He⁺ in a hard sphere with a rhombic field and a transverse electric field

In atomic units and without spin, H = ½p² − 2/r + 0.06(x² − y²) + 0.1x in the continuum ball r < 3, with ψ = 0 at its wall. Enclose E, the lowest level with odd parity in y and odd parity in z. Levels are counted within that sector.

Bounds are rounded outwards (lower ones and floors down, upper ones up). Gaps come from the printed numbers.

Split off U = 0.06(x² − y²) + 0.1x, which is at least −0.54 − 0.3 = −0.84 in the ball. The rest separates, and local energies bound its first levels:
level | orbital (m) | at least | with U = −0.84
1 | 3d (1) | 0.721 | −0.119
2 | 4f (2) | 1.686 | 0.846
3 | 5g (1) | 2.750 | 1.910

Try f = r²(3 − r)Y(2, 1), where Y(ℓ, m) are normalized spherical harmonics with Condon–Shortley signs, taken real and going as sin mφ.
  (x² − y²)Y(2, 1) = r²[−(2/7)Y(2, 1) + (√42/21)Y(4, 3) + (√6/21)Y(4, 1)], and ⟨r²⟩ = 252/55.
  xY(2, 1) = r[−(√7/7)Y(3, 2)], and ⟨r⟩ = 21/10.
With ⟨½p²⟩ = 2 and ⟨1/r⟩ = 1/2, E ≤ 2 − 1 − 0.078545 ≤ 0.922, and the variance is 1.891. Temple's bound E ≥ ⟨H⟩ − variance/(ρ − ⟨H⟩) needs a floor ρ under level 2 but above ⟨H⟩, and 0.846 is too low.

To raise it, replace U by sU − 0.84(1 − s), so that every level rises with s. A floor ρ for one level then stays valid at larger s. There, each negative root of (H − ρ)v = μ(H − ρ)²v in a basis gives a floor ρ + 1/μ for one of the levels below (Lehmann). With 308 polynomials, and each s chosen beforehand from their Ritz values:
s | floor used | new floors, from level 1 | seconds, given the matrices
1 | 1.910 for level 3 | 0.651, 1.679 | 0.03
With ρ = 1.679 as the floor for level 2, the single function f gives about 0.9215 − 1.891/0.7575, so E ≥ −1.6. Two orthogonal functions, each normalized, do better:
function | row of H | row of H² | coefficient
r²(3 − r)Y(2, 1) | 0.9215, 0.9366 | 2.7402, 9.2791 | 30
r²(3 − r)(r − 21/10)Y(2, 1) | 0.9366, 4.0626 | 9.2791, 38.6347 | −7
That mixture has ⟨H⟩ ≈ 635.0454/949 ≈ 0.6692, ⟨H²⟩ ≈ 462.0583/949 ≈ 0.4869 and variance 0.0391, so 0.630 ≤ E ≤ 0.670.

Lehmann's lower bound is Temple's for the best mixture. Here it and Ritz's upper bound use polynomials in r, x, y and z that vanish at the wall, and Δ ≈ 1.03 is the distance to level 2.
degree | functions | Lehmann from 0.846 | Lehmann from 1.679 | Ritz | gap/Δ | seconds, given the matrices
3 | 1 | no bound | −1.6 | 1.0 | 2.5 | 0.004
4 | 3 | 0.46 | 0.630 | 0.661 | 0.030 | 0.004
5 | 7 | 0.629 | 0.6491 | 0.6527 | 0.0035 | 0.004
6 | 13 | 0.6504 | 0.65160 | 0.65184 | 2.3e-4 | 0.004
7 | 22 | 0.65170 | 0.651798 | 0.651819 | 2.0e-5 | 0.004
9 | 50 | 0.65181662 | 0.651816771 | 0.651816805 | 3.3e-8 | 0.006

The best function has ⟨x² − y²⟩ ≈ −1.13 (f has −1.31) and ⟨x⟩ ≈ −0.0939 (f has 0), and its largest weights are 0.9941 on Y(2, 1), 0.0045 on Y(3, 2), 0.0011 on Y(4, 3), 2.4e-4 on Y(4, 1) and 7.9e-6 on Y(5, 4) (uncertified).

Scaling the applied fields:
factor | steps in s | level 2's floor before | after | lower | upper
0.1 | 0 | 1.602 | 1.602 | 0.71512 | 0.71513
0.3 | 1 | 1.434 | 1.685 | 0.70214 | 0.70215
0.7 | 1 | 1.098 | 1.682 | 0.67428 | 0.67429
1 | 1 | 0.846 | 1.679 | 0.65181 | 0.65182
1.3 | 1 | 0.594 | 1.621 | 0.62809 | 0.62810